Bounds on the magnetization curve of the spin-1/2 Heisenberg antiferromagnet on an eight-coordinated trigonal net, J = (1, 1, 1)

Spins 1/2 sit on an infinite eight-coordinated trigonal net. Its 3D cell has three sites (A1 to A3), and A1(0,0,1) is A1 shifted by (0,0,1) cells. Each cell's twelve bonds form three symmetry classes:
class 1, J₁ = 1: A1–A1(0,0,1), A2–A2(0,0,1), A3–A3(0,0,1) (making chains)
class 2, J₂ = 1: A1–A2(1,1,0), A1–A3, A2–A3(−1,−1,0) (making triangles)
class 3, J₃ = 1: A1–A2, A1–A2(1,0,−1), A1–A3(1,0,1), A1–A3(0,−1,−1), A2–A3, A2–A3(0,−1,1) (making separate nets)
H = Σ J Sᵢ·Sⱼ − h Σ Sᶻᵢ counts each bond once, with ħ = 1. Bound the ground-state energy per site e at every h ≥ 0, and the field h* at which all spins become polarized.

Decimal bounds and ranges are rounded outwards (lower ends down, upper ends up). Gaps come from the rounded bounds.

Let c₁, c₂, c₃ be the mean of ⟨S·S⟩ over each class, and m that of ⟨Sᶻ⟩. Then e = c₁ + c₂ + 2c₃ − hm. A piece with total spin T has Tᶻ ≤ T, so any rising line under its levels, plotted against T, is an operator inequality in Tᶻ. Averaged over the piece's symmetry copies, it holds for these means in any state. S₁, S₂, … are a piece's spins as listed, and a sum of spins shares its letter with its quantum number.

The bond A1–A1(0,0,1) has levels −3/4, 1/4 at T = 0, 1, so c₁ ≥ max[−3/4, 2m − 3/4].
The bond A1–A2(1,1,0) likewise gives c₂ ≥ max[−3/4, 2m − 3/4].
The bond A1–A2 likewise gives c₃ ≥ max[−3/4, 2m − 3/4].
(a) On the triangle {A1, A2, A3}, T = S₁+S₂+S₃ gives S₁·S₂ + S₁·S₃ + S₂·S₃ = (1/2)T(T+1) − 9/8. Its lowest level for each T is −3/4, 3/4 at T = 1/2, 3/2, and Tᶻ averages to 3m. So
  c₂ + 2c₃ ≥ max[−3/4, (9/2)m − 3/2].
(b) On the 5-site piece {A1, A1(0,0,1), A1(0,0,−1), A2, A3}, K = S₄+S₅, L = S₂+S₃+K and T = S₁+L give 2S₁·L + S₄·S₅ = T(T+1) − L(L+1) + (1/2)K(K+1) − 3/2. Its lowest level for each T is −11/4, −11/4, 9/4 at T = 1/2, 3/2, 5/2, and Tᶻ averages to 5m. So
  4c₁ + 2c₂ + 3c₃ ≥ max[−11/4, 25m − 41/4].

Minimizing e under these, with c₁ ≤ 1/4, c₂ ≤ 1/4, c₃ ≤ 1/4 and |m| ≤ 1/2, gives a broken line:
h | optimal c₁, c₂, c₃ | optimal m | e ≥
0 to 1/2 | −7/16, 1/4, −1/2 | 1/8 | −19/16 − (1/8)h
1/2 to 13/2 | −5/12, 1/12, −5/12 | 1/6 | −7/6 − (1/6)h
above 13/2 | 1/4, 1/4, 1/4 | 1/2 | 1 − (1/2)h
As e is concave in h, and its slope is at least −1/2, only the corners need proof, each by a positive combination of the inequalities:
  h = 0: e = (1/8)(−c₂) + (5/8)(c₂ + 2c₃) + (1/4)(4c₁ + 2c₂ + 3c₃) ≥ −1/32 − 15/32 − 11/16 = −19/16
  h = 1/2: e = (1/4)(c₃ − 2m) + (1/2)(c₂ + 2c₃) + (1/4)(4c₁ + 2c₂ + 3c₃) ≥ −3/16 − 3/8 − 11/16 = −5/4
  h = 13/2: e = (c₁ − 2m) + (1/2)(2c₂ + 4c₃ − 9m) ≥ −3/4 − 3/2 = −9/4

Trial states give upper bounds. In the cone state the spins have azimuth 0° at A1, 120° at A2, 240° at A3, advancing by 180°, 180° and 180° per cell along the axes, and one polar angle θ. So e ≤ −(5/8) sin²θ + cos²θ − (1/2)h cos θ, which is least at cos θ = (2/13)h, up to 1.
State 1 has all spins up: c₁ = 1/4, c₂ = 1/4, c₃ = 1/4 and m = 1/2, so e ≤ 1 − (1/2)h.

The pieces are added one at a time below. Gaps are relative to 0.625, the size of the trial energy at h = 0. The last column is what the inequalities allow once e is at most the trial energy, before that is rounded.
h | e ≥ from bonds | with (a) | with (b) | e ≤ | gap | m over its saturated value
0 | −3.000 | −1.500 | −1.188 | −0.625 (cone) | 90% | ≤ 0.50
1 | −3.000 | −1.500 | −1.334 | −0.663 (cone) | 107% | ≤ 0.58
2 | −3.000 | −1.500 | −1.500 | −0.778 (cone) | 116% | ≤ 0.66
3 | −3.000 | −1.667 | −1.667 | −0.971 (cone) | 111% | ≤ 0.74
4 | −3.000 | −1.834 | −1.834 | −1.240 (cone) | 95% | 0.02 to 0.81
5 | −3.000 | −2.000 | −2.000 | −1.586 (cone) | 66% | 0.15 to 0.89
6 | −3.000 | −2.167 | −2.167 | −2.009 (cone) | 25% | 0.27 to 0.97

Above h = 13/2 the lower bound equals the polarized state's energy, so h* ≤ 13/2 = 6.5. The cone is lower than that state up to h = 13/2. So h* = 13/2 exactly.